Weighted Anderson clusters for a spin-½ Heisenberg strip with three sites, one square and four pentagons per cell

Each cell n ∈ ℤ has spins aₙ, bₙ and cₙ of length ½ (ħ = 1), and

H = Σₙ [aₙ·bₙ + aₙ·cₙ + cₙ·bₙ₊₁ + bₙ·aₙ₊₁ + cₙ·cₙ₊₁].

Bound the ground-state energy per cell, e, by sharing each coupling among its copies in a finite cluster, equally and then optimally.

Gaps come from the printed, rounded bounds.

If the translates of K add up to H, then e is at least K's lowest level. All bounds are verified and rounded outwards. On the consecutive sites b₁, c₁, a₂, b₂, c₂ (written b₁…c₂), equal shares give

K = a₂·b₂ + a₂·c₂ + c₁·b₂ + b₁·a₂ + c₁·c₂.

The sectors of K begin at −2.202 for total spin ½ (5 multiplets), −0.991 for 3/2 (4) and 1.25 for 5/2 (1). The lowest is a root of 64λ³ + 208λ² + 140λ − 17. So e ≥ −2.202.

On a₁…c₂, equal shares give

K = (1/2) (a₁·b₁ + a₂·b₂ + a₁·c₁ + a₂·c₂) + c₁·b₂ + b₁·a₂ + c₁·c₂.

The sectors of K begin at −2.022 for total spin 0 (5 multiplets), −1.911 for 1 (9), −0.593 for 2 (5) and 1.25 for 3 (1). The lowest is a root of 64λ³ + 176λ² + 68λ − 53. So e ≥ −2.022.

The lowest multiplet has ⟨a₁·b₁⟩ = −0.62 and ⟨a₂·b₂⟩ = −0.41; ⟨a₁·c₁⟩ = 0.10 and ⟨a₂·c₂⟩ = −0.41. To first order, moving part of a positive coupling to a copy with a higher mean raises the level. Optimizing and rounding gives

K = 0.5 a₁·b₁ + 0.5 a₂·b₂ + 0.7 a₁·c₁ + 0.3 a₂·c₂ + c₁·b₂ + b₁·a₂ + c₁·c₂.

The sectors of K begin at −1.928 for total spin 0, −1.9401 for 1, −0.645 for 2 and 1.25 for 3. So e ≥ −1.941. This cluster's −1.937 in the table below uses the shares before rounding.

Matrix-product states of bond dimension χ give e ≤ −1.341 (χ = 2), −1.484 (χ = 4), −1.517 (χ = 8), −1.524 (χ = 16) and −1.525 (χ = 32 to 48). For 13 of the 27 clusters tried, picked by their results, the table has the lower bound with equal shares, that level's total spin, and the bound with optimized shares. A gap is the distance to −1.525 as a fraction of |e| ≈ 1.525.

cluster | spins | states | equal shares | total spin | gap | optimized | gap | time
b₁…c₂ | 5 | 32 | −2.202 | ½ | 44% | −2.202 | 44% | 0.01 s
a₁…c₂ | 6 | 64 | −2.022 | 0 | 33% | −1.937 | 27% | 0.02 s
c₁…c₃ | 7 | 128 | −1.75 | ½ | 15% | −1.708 | 12% | 0.03 s
b₁…c₃ | 8 | 256 | −1.918 | 0 | 26% | −1.702 | 12% | 0.08 s
a₁…c₃ | 9 | 512 | −1.769 | ½ | 16% | −1.656 | 8.6% | 0.1 s
c₁…c₄ | 10 | 1024 | −1.739 | 0 | 14% | −1.631 | 7.0% | 0.2 s
a₁…b₄ | 11 | 2048 | −1.663 | ½ | 9.0% | −1.611 | 5.6% | 0.2 s
a₁…c₄ | 12 | 4096 | −1.692 | 0 | 11% | −1.597 | 4.7% | 0.6 s
b₁…a₅ | 12 | 4096 | −1.805 | 0 | 18% | −1.620 | 6.2% | 0.9 s
c₁…b₅ | 12 | 4096 | −1.692 | 0 | 11% | −1.597 | 4.7% | 0.6 s
c₁…c₅ | 13 | 8192 | −1.675 | ½ | 9.8% | −1.575 | 3.3% | 0.9 s
a₁…b₅ | 14 | 16384 | −1.622 | 0 | 6.4% | −1.587 | 4.1% | 4 s
b₁…c₅ | 14 | 16384 | −1.722 | 0 | 13% | −1.574 | 3.2% | 4 s

So −1.574 ≤ e ≤ −1.525. The lower bound comes from the row b₁…c₅, by a separate certificate that is not printed. Optimized, a₁…b₄ already beats the −1.622 of 14 spins with equal shares. The cluster b₁…a₅, which cuts a₁·b₁, a₁·c₁, c₀·b₁, c₀·c₁ on the left and a₅·b₅, a₅·c₅, c₄·b₅, c₄·c₅ on the right, leaves an optimized gap of 0.095, which is 1.3 times the 0.072 of a₁…c₄, which cuts c₀·b₁, b₀·a₁, c₀·c₁ on the left and c₄·b₅, b₄·a₅, c₄·c₅ on the right.

On b₁…c₅, the rounded shares below, listed from left to right, prove e ≥ −1.576. This cluster's −1.574 in the table above uses the shares before rounding. At the optimum, some state of the lowest level gives all copies of a term one mean. The means are uncertified.

term | copies' means at equal shares | new shares | common mean at the optimum | trial state
aₙ·bₙ | −0.29, −0.50, −0.68, −0.49 | 0.15, 0.38, 0.35, 0.12 | −0.422 | −0.587
aₙ·cₙ | −0.25, −0.40, −0.13, −0.49 | 0.24, 0.39, 0.33, 0.04 | −0.289 | −0.262
cₙ·bₙ₊₁ | −0.63, −0.38, −0.14, −0.44 | 0.05, 0.35, 0.38, 0.22 | −0.291 | −0.262
bₙ·aₙ₊₁ | −0.59, −0.04, −0.09, −0.08 | 0.02, 0.3, 0.41, 0.27 | −0.264 | −0.086
cₙ·cₙ₊₁ | −0.20, −0.39, −0.24, −0.44 | 0.14, 0.37, 0.36, 0.13 | −0.308 | −0.328

Periodic rings have the uncertified energies per cell −1.4870 for 3 cells (above [−1.574, −1.525]), −1.5737 for 4 (inside) and −1.5065 for 5 (above).

With coupling J on cₙ·cₙ₊₁, the cluster a₁…c₂ has these rounded best shares. The upper bounds use χ ≤ 16.

J | equal-share bound | shares of aₙ·bₙ | aₙ·cₙ | e ≥ | e ≤
0.25 | −1.791 | 0.4, 0.6 | 0.65, 0.35 | −1.695 | −1.405
0.5 | −1.832 | 0.45, 0.55 | 0.65, 0.35 | −1.746 | −1.421
1.5 | −2.308 | 0.5, 0.5 | 0.75, 0.25 | −2.229 | −1.701
2 | −2.636 | 0.5, 0.5 | 0.9, 0.1 | −2.561 | −1.895